Ground state of 20 particles with the Yukawa repulsion exp(−2r)/r on a ring torus

20 identical classical particles lie on the torus (ρ − 1.25)² + z² = 1 (ρ is the distance from the z axis). Each of the 190 pairs adds v = exp(−2r)/r, with r the straight-line distance. Enclose the lowest energy E₀ over all configurations.

Bounds are rounded outwards (lower ones down, upper ones up). Gaps come from the printed bounds, and shares of the gap are rounded so that they add up.

The tangent in r² at r = 3.26 gives v ≥ 0.0021517 − 0.00015994r² (rounded outwards). All points lie in a ball of squared radius 5.0625, so Σ_pairs r² ≤ 2025, and E₀ ≥ 0.08. A regular 20-gon at ρ = 2.25 has the distances 0.704, 1.391, 2.043, 2.645, 3.182, 3.641, 4.01, 4.28, 4.445, 4.5. Unrounded, they give v = 0.3475, 0.04456, 0.008227, 0.001906, 0.0005413, 0.0001891, 8.209×10⁻⁵, 4.480×10⁻⁵, 3.102×10⁻⁵, 2.742×10⁻⁵, so E₀ ≤ 8.07.

The best of 600 numerical descents (point group D2), with its particles grouped by place on the meridian, and with distances and energies from the unrounded positions:
particles | ρ | z | azimuths φ (°) | nearest r | Σv within
2 | 0.881 | 0.929 | 149 329 | 1.52 | 0.0168
2 | 1.613 | 0.932 | 46 226 | 1.523 | 0.0005
2 | 1.918 | 0.744 | 99 279 | 1.47 | 0.0001
4 | 2.13 to 2.22 | 0.23 to 0.47 | 0 140 180 320 | 1.44 to 1.47 | 0.0657
4 | 2.13 to 2.22 | −0.47 to −0.23 | 30 69 210 249 | 1.44 to 1.47 | 0.0657
2 | 1.918 | −0.744 | 110 290 | 1.47 | 0.0001
2 | 1.613 | −0.932 | 164 344 | 1.523 | 0.0005
2 | 0.881 | −0.929 | 61 241 | 1.52 | 0.0168
Pairs between rows add 1.5224. The total, verified and rounded up, gives E₀ ≤ 1.689.

Let K(x, x′) = Σ_m K_m(s, s′) cos m(φ − φ′), s being the place on the meridian. If each K_m is a positive semidefinite form in a few functions of s, then Σ_ij K, with i = j included, is a sum of squares. Subtracting it and sharing the one-body terms among the pairs gives E₀ ≥ 190 min [v − 2K(x, x′) + W(x) + W(x′)] with W = −K(x, x)/19. With functions adapted to the trial configuration above, a semidefinite program picks K at sampled positions, and the minimum is then bounded rigorously on small cells that cover all positions. Its dual, the relaxed optimum, is a pair distribution that no configuration need have. The table gives its (uncertified) particle count and mean z in zones cut midway between the rows above, omitting zones with under 0.01 and merging neighbours whose means nearly coincide. Gaps are relative to 20a|v′(a)| = 2.83, with a = 1.47 the median nearest distance.
functions for m = 0, 1, … | relaxed optimum | lower bound | gap | seconds
4 2 1 1 | 0.08 at 0.88, 5.89 at 0.94, 2.95 at 0.72, 1.62 at 0.08, 1.04 at −0.28, 0.27 at −0.74, 8.08 at −0.92, 0.07 at −0.87 | 0.741 | 33% | 5.3
6 3 3 2 1 | 2.58 at 0.96, 0.74 at 0.96, 6.39 at 0.52, 6.12 at −0.46, 0.96 at −0.71, 0.49 at −0.94, 2.72 at −0.96 | 1.224 | 16% | 6.1
8 6 5 3 3 2 1 | 1.12 at 0.82, 4.38 at 0.97, 0.17 at 0.72, 4.74 at 0.17, 3.75 at −0.19, 0.21 at −0.81, 4.42 at −0.96, 1.21 at −0.84 | 1.600 | 3.1% | 8.0
12 9 7 6 5 4 3 3 2 1 1 | 1.55 at 0.87, 3.22 at 0.95, 0.91 at 0.7, 4.5 at 0.3, 4.15 at −0.33, 1.06 at −0.74, 2.95 at −0.95, 1.66 at −0.89 | 1.664 | 0.88% | 11
13 12 11 10 9 7 6 6 5 4 3 3 2 1 | 1.68 at 0.87, 3.09 at 0.95, 0.97 at 0.72, 4.36 at 0.29, 4.25 at −0.31, 1.06 at −0.75, 2.87 at −0.95, 1.72 at −0.9 | 1.673 | 0.57% | 24

A harmonic costs nothing on a thin ring where its own sum vanishes. On the trial's first row of 4, the unrounded angles give Σ_ij cos m(φ − φ′) = 0, 9.44, 0, 0.52, 0, 3.86, 0, 13.99, 0, 14.29, 0, 4.28, 0 for m = 1 to 13. Of the best kernel's gap of 0.016 (with shares from unrounded values), 21% is the trial's Σ_ij K, led by m = 2 (9%), m = 4 (4%), m = 0 (4%) and m = 6 (3%). Passing from sampled positions to whole cells loses 25%, and the rest is pairs above the minimum.

In all, 1.673 ≤ E₀ ≤ 1.689, a gap of 0.57% against the tangent's 57%.